Anticommutation bounds for the Ising–Dzyaloshinskii–Moriya model on a 7-site fragment of the face-centred cubic lattice

With Pauli matrices X, Y, Z on 7 sites, H is the sum of
−2ZᵢZⱼ + XᵢYⱼ − YᵢXⱼ on i–j = 1–2, 1–4, 2–3, 2–4, 2–5, 2–6, 2–7, 3–7, 4–6, 4–7, 5–6, 6–7
Bound its lowest eigenvalue E₀.

Bounds, including those on the stars' eigenvalues, are rounded outwards (lower ones down, upper ones up). Percentages come from the printed bounds.

The 36 terms alone give E₀ ≥ −12×2 − 24×1 = −48. If strings P anticommute in pairs, (Σ cP)² = Σ c². Split H into such groups, and add up their minima:
  −2Z₁Z₂ − Y₂X₄ + X₂Y₅ ≥ −√6
  X₁Y₂ − Y₁X₄ − 2Z₂Z₄ ≥ −√6
  −Y₁X₂ − 2Z₂Z₃ − Y₂X₅ ≥ −√6
  −2Z₁Z₄ + X₂Y₄ + X₄Y₆ ≥ −√6
  X₁Y₄ − 2Z₄Z₆ + X₄Y₇ ≥ −√6
  X₂Y₃ − Y₂X₇ − 2Z₃Z₇ ≥ −√6
  −Y₂X₃ − 2Z₂Z₅ + X₂Y₇ ≥ −√6
  −2Z₂Z₆ − Y₅X₆ − Y₆X₇ ≥ −√6
  X₂Y₆ − Y₄X₆ − 2Z₅Z₆ ≥ −√6
  −Y₂X₆ + X₅Y₆ − 2Z₆Z₇ ≥ −√6
  −2Z₂Z₇ + X₃Y₇ − Y₄X₇ ≥ −√6
  −Y₃X₇ − 2Z₄Z₇ + X₆Y₇ ≥ −√6
So E₀ ≥ −12×√6 ≥ −29.394.

Or split H into stars, each with half of each of one site's bonds. Their lowest eigenvalues are at least −2.001 for {1,3,5}, −6.001 for {2} and −4.001 for {4,6,7}, so E₀ ≥ −24.007.

From above, take a stabilizer state with Z₁Z₂ = Z₁Z₄ = Z₂Z₃ = Z₂Z₅ = Z₂Z₆ = Z₂Z₇ = +1. Then Z₂Z₄ = Z₁Z₂·Z₁Z₄ = +1, Z₃Z₇ = Z₂Z₃·Z₂Z₇ = +1, Z₄Z₆ = Z₁Z₂·Z₁Z₄·Z₂Z₆ = +1, Z₄Z₇ = Z₁Z₂·Z₁Z₄·Z₂Z₇ = +1, Z₅Z₆ = Z₂Z₅·Z₂Z₆ = +1 and Z₆Z₇ = Z₂Z₆·Z₂Z₇ = +1. The other 24 terms average 0, as each anticommutes with one of these (X₁Y₂ with Z₁Z₄, Y₁X₂ with Z₁Z₄, X₁Y₄ with Z₁Z₂, Y₁X₄ with Z₁Z₂, X₂Y₃ with Z₁Z₂, Y₂X₃ with Z₁Z₂, X₂Y₄ with Z₁Z₂, Y₂X₄ with Z₁Z₂, …). So E₀ ≤ −12×2 = −24.

Diagonalization certifies −24.00001 ≤ E₀ ≤ −23.99999. Relative to that upper bound, the groups are 22% off, the stars 0.029% and the stabilizer state <0.001%. A moment bound minimizes ⟨H⟩ requiring only ⟨O†O⟩ ≥ 0, for O in the span of 1 and:
  the 21 single Paulis (105 moments after symmetry): E₀ ≥ −44.173, 84% off
  the 36 terms, knowing only which anticommute (Lovász): E₀ ≥ −28.063, 17% off
  the terms, with their true products (331 moments, 0.1 s): E₀ ≥ −24.00001, <0.001% off
  + all strings on a site or bond (1007 moments, 0.6 s): E₀ ≥ −24.00001, <0.001% off
  + products of touching terms (2266 moments, 8 s): E₀ ≥ −24.00001, <0.001% off
  + products of any two terms (3727 moments, 76 s): E₀ ≥ −24.00001, <0.001% off

Uncertified means of each type of term:
term | Lovász | last relaxation | a ground state
ZZ | 0.856 | 1.000 | 1.000
XY | −0.313 | 0.000 | 0.000
YX | 0.313 | 0.000 | 0.000